Free energy of a four-state model with exclusions on the square lattice

Each site of the infinite square lattice is in one of the states a, b, c, d. Nearest neighbours may not form the pairs bc, bd, cd or dd, in either order. The states have activities (1, 2, 2, 1). Bound κ = lim Z^(1/N), where Z sums these weights on a rectangle of N sites with free boundaries. The free energy per site is −kT ln κ.

Bounds are rounded outwards (lower ones down, upper ones up). Gaps and percentages come from the printed numbers.

Let λₙ and μₙ be the growth factors of Z per row on an open strip and on a cylinder, with rows of n sites. Building Z column by column instead uses a matrix S that is symmetric, because the weights are mirror symmetric. Rayleigh's principle for S, with half of a strip as trial vector, gives κ^(n−m) ≥ λₙ/λₘ for odd m < n, and tr Sⁿ gives κⁿ ≤ μₙ for even n (Calkin–Wilf).

Each growth factor is the top eigenvalue of a transfer matrix T. Rows equivalent under spatial symmetry or exchanging b with c form one class. Entry (i, j) sums the weights of all rows of class j that can follow one of class i. Rows that are forbidden, or that nothing can follow, are left out.

Strip of 1, on a, b, d: T = [1 4 1; 1 2 0; 1 0 0] has the characteristic factor x³ − 3x² − 3x + 2, so λ₁ ≈ 3.6691.
Strip of 2, on aa, ab, ad, bb: T = [1 8 2 8; 1 6 1 4; 1 4 1 0; 1 4 0 4] has the characteristic factor x³ − 10x² − 13x + 4, so λ₂ ≈ 11.135. Closing it changes nothing, so μ₂ = λ₂.
Strip of 3, on aaa, aab, aad, aba, abb, ada, bab, bac, bad, bbb, dad: T = [1 8 2 4 16 1 8 8 8 16 1; 1 6 1 4 12 1 4 4 2 8 0; 1 4 1 4 8 1 0 0 0 0 0; 1 8 2 2 8 0 8 8 8 8 1; 1 6 1 2 8 0 4 4 2 8 0; 1 8 2 0 0 0 8 8 8 0 1; 1 4 0 4 8 1 4 0 0 8 0; 1 4 0 4 8 1 0 4 0 0 0; 1 2 0 4 4 1 0 0 0 0 0; 1 4 0 2 8 0 4 0 0 8 0; 1 0 0 4 0 1 0 0 0 0 0], so λ₃ ≈ 34.265.
Cylinder of 3, on aaa, aab, aad, abb, bbb: T = [1 12 3 24 16; 1 10 2 16 8; 1 8 2 8 0; 1 8 1 12 8; 1 6 0 12 8] maps (16, 11, 6, 9, 8) to (510, 346, 188, 282, 254), so 188/6 ≤ μ₃ ≤ 510/16. Numerically, μ₃ ≈ 31.489.
Cylinder of 4, on aaaa, aaab, aaad, aabb, abab, abac, abad, abbb, adad, bbbb: T = [1 16 4 32 16 16 16 64 2 32; 1 14 3 24 12 12 10 40 1 16; 1 12 3 16 8 8 8 16 1 0; 1 12 2 20 8 8 4 32 0 16; 1 12 2 16 12 8 8 32 1 16; 1 12 2 16 8 12 8 16 1 0; 1 10 2 8 8 8 8 8 1 0; 1 10 1 16 8 4 2 32 0 16; 1 8 2 0 8 8 8 0 1 0; 1 8 0 16 8 0 0 32 0 16] maps (50, 34, 19, 27, 28, 20, 14, 24, 9, 22) to (4784, 3268, 1836, 2596, 2665, 1897, 1341, 2293, 865, 2098), so 1897/20 ≤ μ₄ ≤ 1836/19. Numerically, μ₄ ≈ 95.675.

Each eigenvalue lies between a Rayleigh quotient and the largest ratio (Tv)ᵢ/vᵢ of a positive vector (Collatz–Wielandt), and what follows uses those enclosures unrounded, or the exact values. The table takes the best m, and gives the least gap so far in ln κ over the estimated entropy, Δ ≈ 0.73 per site.
n | m | κ ≥ | κ ≤ | gap/Δ | time
2 | 1 | 3.0348 | 3.3370 | 13% | <0.01 s
3 | 1 | 3.0559 | – | 12% | <0.01 s
4 | 3 | 3.0760 | 3.1276 | 2.3% | <0.01 s
5 | 3 | 3.0765 | – | 2.3% | <0.01 s
6 | 5 | 3.0775 | 3.0983 | 0.92% | 0.04 s
7 | 5 | 3.0777 | – | 0.91% | 0.04 s
8 | 7 | 3.0780 | 3.0888 | 0.48% | 1 s
9 | 7 | 3.0781 | – | 0.48% | 2 s

Altogether 3.0781 ≤ κ ≤ 3.0888, so 1.1243 ≤ ln κ ≤ 1.1278. Averaging each interaction independently, like Pauling, gives κ ≈ 6 × (19/36)² = 1.6713, whose logarithm lies 84% of Δ below the lower bound.